Weighted clusters for the spin-1/2 Heisenberg model on a five-coordinated tetragonal net, J = (1, 1, 1)

Spins 1/2 sit on an infinite five-coordinated tetragonal net. Its 3D cell has four sites (A1 to A4), and A4(1,0,0) is A4 shifted by (1,0,0) cells. Each cell's ten bonds form three symmetry classes:
class 1, J₁ = 1: A1–A2, A3–A4(1,0,0) (making dimers)
class 2, J₂ = 1: A1–A2(1,−1,0), A1–A2(1,0,1), A3–A4, A3–A4(0,1,−1) (making chains)
class 3, J₃ = 1: A1–A3, A1–A3(0,0,1), A2–A4, A2–A4(0,1,0) (making chains)
H = Σ J Sᵢ·Sⱼ counts each bond once, with ħ = 1. Bound the ground-state energy per site, e.

Bounds are rounded outwards (lower ones down, upper ones up), and a tiny safety margin can shift even round values. Unless stated otherwise, gaps and percentages come from the printed numbers.

Let c₁, c₂, c₃ be the means of ⟨S·S⟩ over each class. Then e = 0.5 c₁ + c₂ + c₃. Adding angular momenta shows c₁ + 2c₂ + 2c₃ ≥ −7/4 on a five-arm star (A1, A2, A3, A3(0,0,1), A2(1,−1,0), A2(1,0,1)). Multiplying by 0.5 gives e ≥ −0.8750.

Any state bounds e from above. These repeat a unit along the given cell vectors, perhaps with commuting or disjoint gates on top, so that interval arithmetic can evaluate them on the infinite lattice.
optimized unit | repeated by | e ≤
four unentangled spins | (1,0,0) (0,1,0) (0,0,1) | −0.625 + 10⁻⁶
four spins with 10 commuting gates exp(−iθSᶻSᶻ), one a bond, in local axes | (1,0,0) (0,1,0) (0,0,1) | −0.7617
one 16-site cluster | (2,0,1) (0,1,1) (0,1,−1) | −0.7104
one 16-site cluster joined by four 4-site gates | (2,0,1) (0,1,1) (0,1,−1) | −0.7564

For Anderson's cluster bound, spread one cell's total couplings, 2 for c₁, 4 for c₂ and 4 for c₃, over the matching terms in a cluster, to make an operator W. Averaged over its symmetry copies, ⟨W⟩ = 4e in the ground state, so e ≥ λ/4 for its lowest eigenvalue λ. The weights can be tuned, and other terms added with weights that cancel over equivalent places, since neither changes that average. These are six of 50 clusters tried with tuned weights, each the best trade-off of bound and simplicity in its size range, except II, picked as a weaker contrast:
I, A1 with its five neighbours: A1, A2, A3, A3(0,0,1), A2(1,−1,0), A2(1,0,1)
II, a class-1 bond with four of its eight neighbours: A1, A2, A3, A4, A3(0,0,1), A4(0,1,0)
III, A1 with its five neighbours and two further sites: A1, A2, A3, A3(0,0,1), A2(1,−1,0), A2(1,0,1), A1(1,−1,0), A1(1,0,1)
IV, a class-1 bond with its eight neighbours: A1, A2, A3, A4, A3(0,0,1), A4(0,1,0), A1(−1,1,0), A1(−1,0,−1), A2(1,−1,0), A2(1,0,1)
V, a class-3 bond with its eight neighbours and two further sites: A1, A3, A2, A4(1,0,0), A4, A2(1,−1,0), A1(0,0,−1), A3(0,0,1), A2(1,0,1), A4(0,1,−1), A2(1,0,0), A4(0,1,0)
VI, a class-3 bond with its eight neighbours and four further sites: A1, A3, A2, A4(1,0,0), A4, A2(1,−1,0), A1(0,0,−1), A3(0,0,1), A2(1,0,1), A4(0,1,−1), A2(1,0,0), A4(0,1,0), A2(0,0,−1), A4(1,0,1)

The table has certified lower bounds on e, with the number of free weights in brackets. The gap is from a row's best bound to the best trial state's energy, relative to that energy's magnitude, 0.7617.
cluster | sites | bonds by class | equal weights | tuned weights | added pair terms | added four-site terms | gap | seconds
I | 6 | 1+2+2 | −0.8751 | none free | −0.8751 (1) | none free | 15% | <0.1
II | 6 | 1+2+4 | −1.2374 | none free | none free | none free | 62% | <0.1
III | 8 | 3+2+2 | −0.9401 | −0.8751 (1) | −0.8751 (4) | none free | 15% | 0.2
IV | 10 | 1+6+4 | −0.9209 | −0.8751 (1) | −0.8751 (2) | none free | 15% | 0.3
V | 12 | 2+6+7 | −0.9701 | −0.8695 (5) | −0.8581 (16) | not run | 13% | 0.8
VI | 14 | 4+6+9 | −0.9831 | −0.8643 (7) | −0.8488 (26) | not run | 11% | 5
On VI, tuned weights close 54% of the gap from −0.9831 and added pair terms 7.0%.

Number the sites of VI from 1 to 14. Each row's terms share its weight evenly.
for | terms | equal weight | mean in a ground state of that W | tuned weight
c₁ | 1–3, 2–4 | 1 | −0.315 | 1.9
c₁ | 7–13, 8–14 | 1 | −0.358 | 0.1
c₂ | 1–6, 2–5 | 4/3 | −0.404 | 1.9
c₂ | 1–9, 2–10 | 4/3 | −0.360 | 2
c₂ | 7–11, 8–12 | 4/3 | −0.532 | 0.1
c₃ | 1–2 | 4/9 | −0.226 | 1.8
c₃ | 1–8, 2–7 | 8/9 | −0.256 | 1.9
c₃ | 3–5, 4–6 | 8/9 | −0.440 | 0.1
c₃ | 3–12, 4–11 | 8/9 | −0.368 | 0.1
c₃ | 9–14, 10–13 | 8/9 | −0.546 | 0.1
Equal weights let c₃ be −0.546 on 9–14 but −0.226 on the equivalent 1–2. Tuning gives these two terms the weights 0.050 and 1.8, and both means become −0.337 in a mixture of the tuned W's lowest states. For total Sᶻ = 0, 1, 2, 3, 4, W's lowest levels are −3.4579, −3.4401, −3.3944, −3.2906, −3.1169, and no other sector goes below the least of them. With these rounded weights, interval Cholesky factorization proves W ≥ −3.4580, so e ≥ −0.8645. The table's −0.8643 comes from a separate certificate, with the weights tuned to seven decimals.

That optimum still tells apart operators that the lattice makes equivalent. Added terms equalize the sets (a), (b) and (c) in turn, each the best of up to four tried, using three of the 19 further free weights.
set | added terms | mean just before its turn | weight
(a) | S·S on 1–11, 2–12 | −0.186 | 0.38
(a) | S·S on 5–8, 6–7 | −0.294 | −0.38
(b) | S·S on 1–13, 2–14 | −0.186 | 0.36
(b) | S·S on 3–7, 4–8 | −0.302 | −0.36
(c) | S·S on 1–7, 2–8 | 0.218 | −0.27
(c) | S·S on 5–12, 6–11 | 0.234 | 0.27
The ten earlier weights are now 2, 0, 2, 2.02, −0.02, 1.93, 1.91, 0.05, 0.04, 0.07. With this rounding, W ≥ −3.4117, so e ≥ −0.8530, a gain of 0.0115. With unrounded weights, the three steps bring 45%, 46% and 8% of the gain (99% in all, owing to rounding). The table's −0.8488 comes from a separate certificate, with all 26 free weights tuned to seven decimals.

The best lower bound is the table's entry for VI with added pair terms, whose certificate isn't printed. So −0.8488 ≤ e ≤ −0.7617, which is 0.1367 to 0.2238 below the unentangled state's −0.625. Quantum Monte Carlo on 1536 sites at temperature 1/40 gives an uncertified −0.7779 ± 0.0001, 81% of the way from the lower bound to the upper.
uncertified mean | optimum of cluster VI | best trial state | difference × coefficient in e
c₁ | −0.3419 | −0.3047 | 0.0186
c₂ | −0.3473 | −0.3047 | 0.0426
c₃ | −0.3305 | −0.3047 | 0.0258
The last column adds up to 0.0870, which differs from cluster VI's gap of 0.0871 owing to rounding.

Retuning cluster V, without added terms, at other values of J₃ gives these bounds, beside its uncertified means:
J₃ | e ≥ | c₁ | c₂ | c₃
0.25 | −0.6559 | −0.41 | −0.40 | −0.20
0.5 | −0.7159 | −0.39 | −0.38 | −0.27
0.75 | −0.7880 | −0.37 | −0.37 | −0.31
1.25 | −0.9583 | −0.33 | −0.33 | −0.37
1.5 | −1.0530 | −0.30 | −0.32 | −0.39
2 | −1.2552 | −0.27 | −0.29 | −0.42
Used as a trial state at another J₃, the original ground state has energy e + (c₃)(J₃ − 1), which can't be below that row's bound. Since e ≤ −0.7617, J₃ = 2 gives c₃ ≥ (−1.2552 + 0.7617)/1 ≥ −0.494 and J₃ = 0.25 gives c₃ ≤ (−0.6559 + 0.7617)/(−0.75) ≤ −0.141.